3-state Potts model on the pyrochlore lattice, with J₁, J₂, J₃′, J₄ and J₅

The infinite pyrochlore lattice has sites (0,0,0), (1,1,0), (1,0,1), (0,1,1), repeated with periods (2,2,0), (2,0,2) and (0,2,2), with metric R² = x² + y² + z². Each site has one of 3 colours s, and H = Σ J δ(sᵢ, sⱼ), counting each pair once, with couplings labelled by symmetry class.

class | R² | example | pairs per site
1 | 2 | (0,0,0) to (1,1,0) | 3
2 | 6 | (0,0,0) to (2,−1,1) | 6
3′ | 8 | (0,0,0) to (2,2,0), a site at its midpoint | 3
4 | 10 | (0,0,0) to (−3,1,0) | 6
5 | 14 | (0,0,0) to (3,2,1) | 12

Bound the ground-state energy per site, E₀, for (J₁, J₂, J₃′, J₄, J₅) = (3, −1, −1, −1, −1), (5, 1, 1, −3, −1) and (6, 5, 6, 2, −4).

With spatial averages P = ⟨δ(sᵢ, sⱼ)⟩, the energy per site is E = 3J₁P₁ + 6J₂P₂ + 3J₃′P₃′ + 6J₄P₄ + 12J₅P₅. An inequality that holds in every state of a small cluster can be averaged over all the cluster's symmetry images. That makes it a linear constraint on these moments in any configuration, periodic or not. Below, a, b, c, … are the values on a cluster's sites, in order, and brackets give the classes of their pairs. Each step adds a constraint that the last optimum violates, and minimizes E again. The steps were picked from a wider search, with the final certificate known.

For (3, −1, −1, −1, −1), E = 9P₁ − 6P₂ − 3P₃′ − 6P₄ − 12P₅. Term by term, E ≥ −27 at the moments (P₁, P₂, P₃′, P₄, P₅) = (0, 1, 1, 1, 1).
On the right triangle a (0,0,0), b (2,2,0), c (1,0,1) [ac in class 1; bc in 2; ab in 3′], weights 1, −1, 1 give ⟨Σ N²⟩ = 3 + 2P₁ − 2P₂ − 2P₃′ ≥ 1, or L₁ = 1 + P₁ − P₂ − P₃′ ≥ 0. Here N is the total weight of the sites of one colour, and 3 integers with a given sum have the least Σ N² when as equal as possible. It was −1 at the last optimum; now linear programming gives E ≥ −24 at (0, 1, 0, 1, 1).
On the triangle a (0,0,0), b (−3,1,0), c (0,2,2) [ac in 3′; ab in 4; bc in 5], weights 1, −1, 1 give ⟨Σ N²⟩ = 3 + 2P₃′ − 2P₄ − 2P₅ ≥ 1, or L₂ = 1 + P₃′ − P₄ − P₅ ≥ 0. It was −1; now E ≥ −21 at (0, 0, 1, 1, 1).
On (0,0,0), (2,3,1), (3,1,2) [bc in 2; ab, ac in 5], weights −1, 1, 1 give ⟨Σ N²⟩ = 3 + 2P₂ − 4P₅ ≥ 1, or L₃ = 1 + P₂ − 2P₅ ≥ 0. It was −1; now E ≥ −18 at (0, 1, 0, 0, 1).
The certificate is E + 18 = 9L₁ + 6L₂ + 3L₃, in which no term is negative. From above, a search of periodic cells suggests colour 1 everywhere. Per cell 12 of 12, 24 of 24, 12 of 12, 24 of 24 and 48 of 48 pairs are alike, and the moments are (1, 1, 1, 1, 1), so E₀ = −18.
Relative to the ordering energy (a uniformly random configuration’s energy minus this one’s), −6 + 18 = 12, the gap went 75%, 50%, 25%, 0, and dropping one constraint reopens it to 75% (L₁), 50% (L₂) or 25% (L₃).

For (5, 1, 1, −3, −1), E = 15P₁ + 6P₂ + 3P₃′ − 18P₄ − 12P₅. With L₁ to L₃, E ≥ −45/2 at (0, 0, 1/2, 1, 1/2).
On (0,0,0), (−3,1,0), (0,1,1) [ac in 1; ab, bc in 4], weights 1, −1, 1 give ⟨Σ N²⟩ = 3 + 2P₁ − 4P₄ ≥ 1, or L₄ = 1 + P₁ − 2P₄ ≥ 0. It was −1; now E ≥ −15 at (0, 0, 0, 1/2, 1/2).
On the tetrahedron a (2,1,−1), b (0,0,0), c (−1,3,0), d (1,0,1) [bd in 1; ab, ad in 2; bc in 4; ac, cd in 5], weights 1, 1, −1, 1 give ⟨Σ N²⟩ = 4 + 2P₁ + 4P₂ − 2P₄ − 4P₅ ≥ 1+1, or L₅ = 1 + P₁ + 2P₂ − P₄ − 2P₅ ≥ 0. It was −1/2; now E ≥ −57/4 at (0, 1/2, 1/4, 1/2, 3/4).
On a (2,1,−1), b (1,2,−1), c (0,0,0), d (1,1,0), e (2,2,0), f (1,0,1), g (0,1,1) [ab, ad, ae, bd, be, cd, cf, cg, de, df, dg, fg in 1; ac, af, bc, bg, ef, eg in 2; ag, bf, ce in 3′], unit weights give ⟨Σ N²⟩ = 7 + 24P₁ + 12P₂ + 6P₃′ ≥ 9+4+4, or L₆ = −5 + 12P₁ + 6P₂ + 3P₃′ ≥ 0. It was −5/4; now E ≥ −14 at (0, 2/3, 1/3, 1/2, 5/6).
On a (0,0,0), b (1,1,0), c (2,2,0), d (1,0,1), e (0,1,1), f (3,2,1), g (2,3,1), k (2,0,2), l (3,1,2), m (0,2,2), o (1,3,2), p (2,1,3), r (1,2,3) [ab, ad, ae, bc, bd, be, cf, cg, de, dk, em, fg, fl, go, kl, kp, lp, mo, mr, or, pr in 1; bf, bg, bk, bm, cd, ce, cl, co, dl, dm, dp, ek, eo, er, fk, fo, fp, gl, gm, gr, kr, lr, mp, op in 2; bl, bo, ck, cm, df, dr, eg, ep, fr, gp, km, lo in a further class 3, with R² = 8; ac, ak, am in 3′; bp, br, cp, cr, dg, do, ef, el, fm, gk, ko, lm in 4; af, ag, al, ao, ap, ar in 5], weights 1, 1, 1, 1, 1, −1, −1, 1, −1, 1, −1, −1, −1 give ⟨Σ N²⟩ = 13 + 18P₁ + 6P₃′ − 24P₄ − 12P₅ ≥ 1, or L₇ = 2 + 3P₁ + P₃′ − 4P₄ − 2P₅ ≥ 0. It was −4/3; now E ≥ −114/11 at (1/11, 7/33, 29/33, 6/11, 16/33).
On the tetrahedron a (3,−1,0), b (0,0,0), c (0,1,1), d (1,−1,2) [bc in 1; bd, cd in 2; ad in 3′; ab in 4; ac in 5], weights −1, 1, 1, 1 give ⟨Σ N²⟩ = 4 + 2P₁ + 4P₂ − 2P₃′ − 2P₄ − 2P₅ ≥ 1+1, or L₈ = 1 + P₁ + 2P₂ − P₃′ − P₄ − P₅ ≥ 0. It was −13/33; now E ≥ −10 at (1/3, 0, 1/3, 2/3, 1/3).
The certificate is E + 10 = (48/29)L₅ + (2/29)L₆ + (111/29)L₇ + (30/29)L₈ + (6/29)P₂. Take colour 1 where z ≡ 0 mod 3; colour 2 for 1; otherwise colour 3 (12-site cell). Per cell 12 of 36, 0 of 72, 12 of 36, 48 of 72 and 48 of 144 pairs are alike, which matches the optimum, so E₀ = −10.
Relative to the ordering energy, −2 + 10 = 8, the gap went 156%, 63%, 53%, 50%, 4.5%, 0, and dropping one constraint reopens it to 4.8% (L₅), 3.6% (L₆), 50% (L₇) or 4.5% (L₈). As P₃′ = 1/3 + (8/29)L₅ + (1/87)L₆ + (4/29)L₇ − (24/29)L₈ + (30/29)P₂, any configuration within ε of E₀ has 1/3 − (4/5)ε ≤ P₃′ ≤ 1/3 + 5ε.

For (6, 5, 6, 2, −4), E = 18P₁ + 30P₂ + 18P₃′ + 12P₄ − 48P₅. With L₁ to L₈, E ≥ −19 at (0, 5/6, 0, 0, 11/12).
On the tetrahedron a (3,3,0), b (1,0,1), c (0,1,1), d (2,0,2) [bc, bd in 1; cd in 2; ab, ac, ad in 5], weights −1, 1, 1, 1 give ⟨Σ N²⟩ = 4 + 4P₁ + 2P₂ − 6P₅ ≥ 1+1, or L₉ = 1 + 2P₁ + P₂ − 3P₅ ≥ 0. It was −11/12; now E ≥ −103/6 at (11/36, 2/9, 0, 0, 11/18).
On the tetrahedron a (0,0,0), b (2,3,1), c (3,1,2), d (1,2,3) [bc, bd, cd in 2; ab, ac, ad in 5], weights −1, 1, 1, 1 give ⟨Σ N²⟩ = 4 + 6P₂ − 6P₅ ≥ 1+1, or L₁₀ = 1 + 3P₂ − 3P₅ ≥ 0. It was −1/6; now E ≥ −16 at (5/18, 5/18, 0, 0, 11/18).
On the tetrahedron a (0,0,0), b (2,2,0), c (1,0,1), d (−1,2,1) [ac in 1; ad, bc in 2; ab, cd in 3′; bd in 4], unit weights give ⟨Σ N²⟩ = 4 + 2P₁ + 4P₂ + 4P₃′ + 2P₄ ≥ 4+1+1, or L₁₁ = −1 + P₁ + 2P₂ + 2P₃′ + P₄ ≥ 0. It was −1/6, but (1/3, 1/3, 0, 0, 2/3) still reaches −16.
On (3,0,−1), (0,0,0), (2,3,1) [ab in 4; ac, bc in 5], weights 1, 1, −1 give ⟨Σ N²⟩ = 3 + 2P₄ − 4P₅ ≥ 1, or L₁₂ = 1 + P₄ − 2P₅ ≥ 0. It was −1/3; now E ≥ −40/3 at (5/18, 5/18, 0, 2/9, 11/18).
On a (2,1,−1), b (0,0,0), c (1,1,0), d (2,2,0), e (2,−1,1), f (1,0,1), g (0,1,1), k (2,0,2), l (0,2,2) [ac, ad, bc, bf, bg, cd, cf, cg, ef, ek, fg, fk, gl in 1; ab, af, be, ce, ck, cl, df, dg, fl, gk in 2; ae, dk, dl, kl in 3; ag, bd, bk, bl, eg in 3′; ak, de in 4; al, el in 5], weights 1, 1, 1, 1, 1, 1, 1, 1, −1 give ⟨Σ N²⟩ = 9 + 22P₁ + 12P₂ + 6P₃′ + 4P₄ − 4P₅ ≥ 9+4+4, or L₁₃ = −4 + 11P₁ + 6P₂ + 3P₃′ + 2P₄ − 2P₅ ≥ 0. It was −1/18; now E ≥ −252/19 at (16/57, 16/57, 0, 13/57, 35/57).
On the sites of L₇, weights 4, 1, 1, 1, 1, −1, −1, 1, −1, 1, −1, −1, −1 give ⟨Σ N²⟩ = 28 + 36P₁ + 24P₃′ − 24P₄ − 48P₅ ≥ 4+1+1, or L₁₄ = 11 + 18P₁ + 12P₃′ − 12P₄ − 24P₅ ≥ 0. It was −27/19; now E ≥ −3083/236 at (35/118, 365/1416, 1/354, 43/236, 279/472).
On a (3,0,−1), b (2,1,−1), c (3,−1,0), d (0,0,0), e (5,1,0), f (2,2,0), g (2,−1,1), k (5,0,1), l (0,1,1), m (3,2,1), o (2,0,2), p (3,1,2), with [ab] for δ(a, b), add these lines, whose means follow the arrows:
  6([ac] + [bf] + [go] + [mp]) − 6([dl] + [ek]) → 12P₁
  [af] + [ag] + [bc] + [bm] + [co] + [fp] + [gp] + [mo] → 8P₂
  6([ak] + [bl] + [ce] + [df] + [do] + [ep] + [gl] + [km]) → 48P₃′
  6([ad] + [ao] + [be] + [bp] + [cd] + [cf] + [ef] + [gk] + [gm] + [ko] + [lm] + [lp]) + [ap] + [bo] + [cm] + [fg] → 76P₄
  −6([al] + [bk] + [cl] + [dm] + [dp] + [eg] + [eo] + [fk]) → −48P₅
Over 3¹² states the least sum is −4, so L₁₅ = 1 + 3P₁ + 2P₂ + 12P₃′ + 19P₄ − 12P₅ ≥ 0. It was −211/177; now E ≥ −12429/1033 at (1655/6198, 1655/6198, 177/2066, 1253/6198, 3721/6198).
The certificate is E + 12429/1033 = (93/1033)L₉ + (8463/1033)L₁₀ + (618/1033)L₁₃ + (495/1033)L₁₄ + (900/1033)L₁₅. Take colour 1 at (1,3,−2), (0,0,0), (3,3,0), (0,1,1), (3,2,1), (−2,0,2), (2,1,3), (1,2,3); colour 2 at (1,2,−1), (1,1,0), (2,2,0), (−1,2,1), (−2,3,1), (2,0,2), (3,1,2), (0,2,2), (3,0,3), (0,3,3), (0,0,4), (1,0,5); otherwise colour 3, with periods (0,4,0), (4,0,4), (4,0,−4) (32-site cell). Per cell 28 of 96, 40 of 192, 16 of 96, 56 of 192 and 208 of 384 pairs are alike, and the moments are (7/24, 5/24, 1/6, 7/24, 13/24), so −12429/1033 ≤ E₀ ≤ −8. The gap, (93/1033)·(1/6) + (618/1033)·(11/24) + (495/1033)·(7/4) + (900/1033)·(10/3) = 4165/1033, comes from L₉ = 1/6, L₁₃ = 11/24, L₁₄ = 7/4 and L₁₅ = 10/3. The search did not close it.
Relative to the ordering energy, 10 + 8 = 18, the gap went 61%, 51%, 44%, 44%, 30%, 29%, 28%, 22%, and dropping one constraint widens it to 32% (L₁₀), 23% (L₁₃), 27% (L₁₄) or 28% (L₁₅). Dropping another loses only 0.00094% (L₉) of that energy. The simpler choice of colour 1 at (0,0,0), (2,3,1), (3,1,2), (1,2,3); colour 2 at (1,1,0), (3,2,1), (2,0,2), (0,3,3); otherwise colour 3, with periods (4,0,0), (0,4,0), (0,0,4) (16-site cell) has moments (1/6, 7/12, 1/6, 1/6, 7/12), so the certificate's nonzero terms are L₉ = 1/6, L₁₀ = 1, L₁₃ = 1 and L₁₅ = 5/6, and it lies (93/1033)·(1/6) + (8463/1033)·1 + (618/1033)·1 + (900/1033)·(5/6) = 19693/2066 above the lower bound.

The searches whose results were kept took 3 s.